Cutting peropyrene into fragments: lower bounds in the Hubbard model

The molecule is C₂₆H₁₄, with the SMILES c1cc2ccc3c4ccc5cccc6ccc(c7ccc(c1)c2c37)c4c56. Its 26 carbons, numbered in that order, have one π orbital each, and the 32 bonds are 1–2–…–22, 23–24, 25–26, 1–22, 3–23, 6–24, 7–25, 10–26, 14–26, 17–25, 18–24 and 21–23. The Hamiltonian is H = −t Σ hᵢⱼ + U Σ nᵢ↑nᵢ↓, where hᵢⱼ = Σσ (c†ᵢσ cⱼσ + h.c.) hops along a bond. Here t = 1 and U = 3, so energies are in units of t.

We bound E₀, the lowest energy of this finite lattice model with 26 π electrons, using interacting pieces of at most six atoms.

Bounds are rounded outwards (lower ones down, upper ones up, after a tiny safety margin that can shift even round values), unless marked “about”. Gaps and percentages come from the printed numbers.

From above, the best determinant found, which breaks spin symmetry with |n↑ − n↓| up to 0.60, gives −18.476 and a matrix-product state of bond dimension 300 gives E₀ ≤ −21.222, with a hopping energy of −33.3. For a lower bound, put xᵢ = nᵢ − 1 and qᵢ = xᵢ²/2. Since Σxᵢ = 0, the on-site terms equal 3Σqᵢ. If H is cut into pieces, E₀ is at least the sum of their lowest eigenvalues, each taken over all electron numbers N and spins S (Anderson's bound).

Start with the bonds. Each term is shared equally among those of the 32 pieces that contain it. Like pieces share a row.

piece | how many | N, S | energy ≥
−h₁₂ + (3/2)(q₁ + q₂) | 8 | 2, 0 | −1.3861
−h₂₃ + (3/2)q₂ + q₃ | 12 | 2, 0 | −1.4704
−h₃,₂₃ + q₃ + q₂₃ | 12 | 2, 0 | −1.5616

So E₀ ≥ −8×1.3861 − 12×1.4704 − 12×1.5616 = −47.4728. The pieces' ground states disagree: ⟨q₃⟩ is 0.175 in {2, 3} but 0.189 in {3, 23} (the symmetry-averaged trial state has 0.167). Moving a little of a term to the piece where it contributes the higher energy raises the sum.

The next table tunes the shares, then adds a free-electron piece that spans the whole graph (its minimum is −Σ|one-electron levels|), and then lets overlapping pieces trade terms Sᵢ·Sⱼ, xᵢxⱼ and longer hops that cancel in the sum.

pieces | how many | atoms in each | equal | tuned | free piece | trades | gap/hopping energy | seconds
bonds | 32 | 2 | −47.48 | −47.41 | −32.68 | −32.68 | 34% | 2.0
stars (an atom and its neighbours) | 26 | 3–4 | −28.29 | −25.30 | −25.30 | −25.13 | 12% | 3.4
connected triples | 50 | 3 | −31.95 | −29.79 | −27.73 | −27.68 | 19% | 5.3
hexagons | 7 | 6 | −26.95 | −26.84 | −25.75 | −25.58 | 13% | 10
connected sets of four | 92 | 4 | −31.99 | −24.91 | −24.91 | −24.07 | 8.6% | 27
bonds with all their neighbours | 32 | 4–6 | −28.04 | −24.48 | −24.48 | −23.14 | 5.8% | 46

For the bonds with all their neighbours, the three steps remove 52%, 0% and 20% of the equal shares' gap. The stars end above the hexagons, although the latter have up to six atoms. Without the free piece, the tuned bonds do worse than simply dropping U, which gives about −37.09.

Here is a whole certificate on the bonds with all their neighbours, with the shares from the column “tuned” rounded. Four pieces are left with no terms. Copies are images under the symmetries of H. A piece's slack is its mean in the symmetry-averaged trial state less its bound.

piece | copies | N, S | energy ≥ | slack
−0.05(h₂₃ + h₃₄ + h₃,₂₃) + 0.1q₂ + 0.2q₃ | 4 | tie, 3 to 5 electrons | −0.121 | 0.022
−0.6h₁₂ − 0.4h₁,₂₂ − 0.15h₂₃ + 1.5q₁ + 1.6q₂ − 0.2q₃ + 0.6q₂₂ | 4 | 3, 1/2 or 5, 1/2 | −0.955 | 0.119
−0.6h₂₃ − 0.8h₃₄ − 0.4(h₃,₂₃ + h₄₅) + 0.55q₂ + 2.25(q₃ + q₄) + 0.3q₅ − 0.1q₂₃ | 4 | 4, 0 or 6, 0 | −1.700 | 0.219
−0.2h₂₃ − 0.15h₃₄ − 0.25h₃,₂₃ − 0.1(h₂₁,₂₃ + h₂₃,₂₄) + 0.15q₂ + 0.75q₃ + 0.65q₂₃ | 4 | tie, 5 to 7 electrons | −0.609 | 0.080
−0.2(h₃,₂₃ + h₂₁,₂₃) − 0.45(h₆,₂₄ + h₁₈,₂₄) − 0.7h₂₃,₂₄ + 0.05(q₆ + q₁₈) + 1.9q₂₃ + 2.5q₂₄ | 2 | tie, 5 to 7 electrons | −1.411 | 0.231
−0.6h₄₅ − 0.95h₅₆ − 0.45h₆₇ − 0.4h₆,₂₄ + 0.75q₄ + 2.7q₅ + 2.5q₆ + 0.05q₇ | 4 | 5, 1/2 | −1.852 | 0.262
0.15(q₆ + q₇) | 2 | 2, 0 or 2, 1 | −0.001 | 0.051
−0.05(h₅₆ + h₆₇ + h₁₈,₂₄ + h₂₃,₂₄) − 0.1h₆,₂₄ + 0.25(q₆ + q₂₄) | 4 | tie, 4 to 8 electrons | −0.241 | 0.036

So E₀ ≥ −4×0.121 − 4×0.955 − 4×1.700 − 4×0.609 − 2×1.411 − 4×1.852 − 2×0.001 − 4×0.241 = −24.736. The slacks of all copies add up to 3.516, which is this certificate's gap up to rounding, and 30% of that lies in the piece on {4, 5, 6, 7, 24} and its images. The best entry in the table of all the cuts gives −23.14 ≤ E₀ ≤ −21.222.